Weighted clusters for the spin-1/2 Heisenberg model on a 1/3-depleted body-centred cubic lattice, J = (1, 0.4, 0.5)

Spins 1/2 sit on an infinite body-centred cubic lattice with 1/3 of its sites removed. Its 3D cell has four sites (A1, A2, B1, B2), and B2(0,1,0) is B2 shifted by (0,1,0) cells. Each cell's ten bonds form three symmetry classes:
class 1, J₁ = 1: A1–B2, A1–B2(0,1,0), A2–B1, A2–B1(0,−1,0) (making chains)
class 2, J₂ = 0.4: A1–A2(0,0,−1), A1–A2(0,1,−1) (making chains)
class 3, J₃ = 0.5: A1–B1, A1–B1(1,0,0), A2–B2, A2–B2(−1,0,0) (making chains)
H = Σ J Sᵢ·Sⱼ counts each bond once, with ħ = 1. Bound the ground-state energy per site, e.

Bounds are rounded outwards (lower ones down, upper ones up). Unless stated otherwise, gaps and percentages come from the printed numbers.

Let c₁, c₂, c₃ be the means of ⟨S·S⟩ over each class. Then e = c₁ + 0.2 c₂ + 0.5 c₃. Adding angular momenta shows 2c₁ + c₃ ≥ −5/4 on a three-arm star (A1, B1, B2, B2(0,1,0)), 2c₁ + c₂ ≥ −5/4 on a three-arm star (A1, B2, A2(0,0,−1), B2(0,1,0)) and 2c₁ + 2c₃ ≥ −3/2 on a four-arm star (A1, B1, B2, B1(1,0,0), B2(0,1,0)). Multiplying by 0.1, 0.2 and 0.2 and summing gives e ≥ −0.6750.

Any state bounds e from above. These repeat a unit along the given cell vectors, perhaps with commuting or disjoint gates on top, so that interval arithmetic can evaluate them on the infinite lattice.
optimized unit | repeated by | e ≤
eight unentangled spins | (1,0,2) (1,0,0) (0,1,0) | −0.425 + 10⁻⁶
eight spins with 20 commuting gates exp(−iθSᶻSᶻ), one a bond, in local axes | (1,0,2) (1,0,0) (0,1,0) | −0.5375
one 16-site cluster | (1,0,2) (1,0,0) (0,2,0) | −0.5132
one 16-site cluster joined by four 4-site gates | (1,1,0) (1,0,2) (1,−1,0) | −0.5465

For Anderson's cluster bound, spread one cell's total couplings, 4 for c₁, 0.8 for c₂ and 2 for c₃, over the matching terms in a cluster, to make an operator W. Averaged over its symmetry copies, ⟨W⟩ = 4e in the ground state, so e ≥ λ/4 for its lowest eigenvalue λ. The weights can be tuned, and other terms added with weights that cancel over equivalent places, since neither changes that average. These are six of 50 clusters tried with tuned weights, each the best trade-off of bound and simplicity in its size range, except V, picked as a weaker contrast:
I, A1 with its six neighbours: A1, A2(0,0,−1), A2(0,1,−1), B1, B1(1,0,0), B2, B2(0,1,0)
II, A1 with its six neighbours and two further sites: A1, A2(0,0,−1), A2(0,1,−1), B1, B1(1,0,0), B2, B2(0,1,0), A1(0,1,0), A1(0,−1,0)
III, a class-3 bond with seven of its eight neighbours and two further sites: A1, B1, B1(1,0,0), B2, B2(0,1,0), A2, A2(0,1,0), A2(0,0,−1), A2(0,1,−1), A1(0,1,0), A1(0,−1,0)
IV, A1 with its six neighbours and six further sites: A1, A2(0,0,−1), A2(0,1,−1), B1, B1(1,0,0), B2, B2(0,1,0), A1(0,1,0), A1(0,−1,0), A2, A2(1,0,0), A2(0,1,0), A2(1,1,0)
V, B1 with its four neighbours and eight further sites: B1, A1, A1(−1,0,0), A2, A2(0,1,0), B2, B2(−1,0,0), B2(0,1,0), B2(−1,1,0), A2(0,0,−1), A2(−1,0,−1), A2(0,1,−1), A2(−1,1,−1)
VI, A1 with its six neighbours and nine further sites: A1, A2(0,0,−1), A2(0,1,−1), B1(0,0,−1), B1, B1(1,0,0), B2, B2(0,1,0), A1(0,1,0), A1(0,−1,0), B1(0,1,−1), B1(0,−1,−1), A2, A2(1,0,0), A2(0,1,0), A2(1,1,0)

The table has certified lower bounds on e, with the number of free weights in brackets. The gap is from a row's best bound to the best trial state's energy, relative to that energy's magnitude, 0.5465.
cluster | sites | bonds by class | equal weights | tuned weights | added pair terms | added four-site terms | gap | seconds
I | 7 | 2+2+2 | −0.6210 | none free | none free | none free | 14% | <0.1
II | 9 | 4+4+2 | −0.7010 | −0.6106 (2) | −0.6105 (3) | −0.6105 (4) | 12% | 0.2
III | 11 | 6+4+4 | −0.6624 | −0.6060 (5) | −0.6008 (12) | −0.6003 (98) | 9.8% | 10
IV | 13 | 8+4+6 | −0.6489 | −0.5984 (4) | −0.5944 (8) | not run | 8.8% | 0.5
V | 13 | 6+4+6 | −0.6427 | −0.6184 (2) | −0.6164 (4) | not run | 13% | 0.4
VI | 16 | 12+4+6 | −0.6275 | −0.5909 (6) | −0.5823 (18) | not run | 6.6% | 23
On VI, tuned weights close 45% of the gap from −0.6275 and added pair terms 11%. The 11 sites of III beat the 13 of V by 0.0161.

Number the sites of VI from 1 to 16. Each row's terms share its weight evenly.
for | terms | equal weight | mean in a ground state of that W | tuned weight
c₁ | 1–7, 1–8 | 2/3 | −0.304 | 2.5
c₁ | 2–4, 3–4 | 2/3 | −0.381 | 0.19
c₁ | 2–12, 3–11 | 2/3 | −0.499 | 0.16
c₁ | 5–13, 5–15, 6–14, 6–16 | 4/3 | −0.430 | 0.53
c₁ | 7–10, 8–9 | 2/3 | −0.392 | 0.62
c₂ | 1–2, 1–3 | 0.4 | −0.203 | 0.85
c₂ | 2–10, 3–9 | 0.4 | −0.273 | −0.05
c₃ | 1–5, 1–6 | 2/3 | −0.319 | 1.35
c₃ | 7–13, 7–14, 8–15, 8–16 | 4/3 | −0.362 | 0.65
Equal weights let c₁ be −0.499 on 2–12 but −0.304 on the equivalent 1–7. Tuning gives these two terms the weights 0.080 and 1.3, and both means become −0.402 in a mixture of the tuned W's lowest states. For total Sᶻ = 0, 1, 2, 3, 4, W's lowest levels are −2.3633, −2.3633, −2.3633, −2.2389, −2.0674, and no other sector goes below the least of them. With these rounded weights, interval Cholesky factorization proves W ≥ −2.3633, so e ≥ −0.5909.

That optimum still tells apart operators that the lattice makes equivalent. Added terms equalize the sets (a), (b) and (c) in turn, each the best of up to four tried, using six of the twelve further free weights.
set | added terms | mean just before its turn | weight
(a) | S·S on 1–9, 1–10 | 0.217 | −0.415
(a) | S·S on 2–3 | 0.222 | 0.075
(a) | S·S on 13–15, 14–16 | 0.246 | 0.34
(b) | S·S on 1–11, 1–12 | 0.162 | −0.473
(b) | S·S on 2–8, 3–7 | 0.195 | 0.28
(b) | S·S on 4–9, 4–10 | 0.209 | 0.193
(c) | S·S on 1–4 | 0.156 | −0.429
(c) | S·S on 2–7, 3–8 | 0.187 | 0.238
(c) | S·S on 9–11, 10–12 | 0.218 | 0.191
The nine earlier weights are now 2.689, 0.044, 0.029, 0.747, 0.491, 0.756, 0.044, 1.437, 0.563. With this rounding, W ≥ −2.3362, so e ≥ −0.5841, a gain of 0.0068. With unrounded weights, the three steps bring 29%, 28% and 44% of the gain (101% in all, owing to rounding). The table's −0.5823 comes from a separate certificate, with all 18 free weights tuned to seven decimals.

The best lower bound is the table's entry for VI with added pair terms, whose certificate isn't printed. So −0.5823 ≤ e ≤ −0.5465, which is 0.1215 to 0.1573 below the unentangled state's −0.425. Quantum Monte Carlo on 864 sites at temperature 1/40 gives an uncertified −0.5541 ± 0.0001, 79% of the way from the lower bound to the upper.
uncertified mean | optimum of cluster VI | best trial state | difference × coefficient in e
c₁ | −0.3985 | −0.3818 | 0.0167
c₂ | −0.2258 | −0.1859 | 0.0080
c₃ | −0.2772 | −0.2552 | 0.0110
The last column adds up to 0.0357, which differs from cluster VI's gap of 0.0358 owing to rounding.

Retuning cluster IV, without added terms, at other values of J₃ gives these bounds, beside its uncertified means:
J₃ | e ≥ | c₁ | c₂ | c₃
−0.1 | −0.5105 | −0.45 | −0.24 | 0.12
0.1 | −0.5114 | −0.45 | −0.23 | −0.15
0.3 | −0.5483 | −0.43 | −0.24 | −0.22
0.7 | −0.6589 | −0.38 | −0.25 | −0.32
0.9 | −0.7272 | −0.36 | −0.24 | −0.36
1.3 | −0.8801 | −0.31 | −0.22 | −0.40
Used as a trial state at another J₃, the original ground state has energy e + (c₃)(J₃ − 0.5), which can't be below that row's bound. Since e ≤ −0.5465, J₃ = 1.3 gives c₃ ≥ (−0.8801 + 0.5465)/0.8 ≥ −0.417 and J₃ = 0.1 gives c₃ ≤ (−0.5114 + 0.5465)/(−0.4) ≤ −0.087.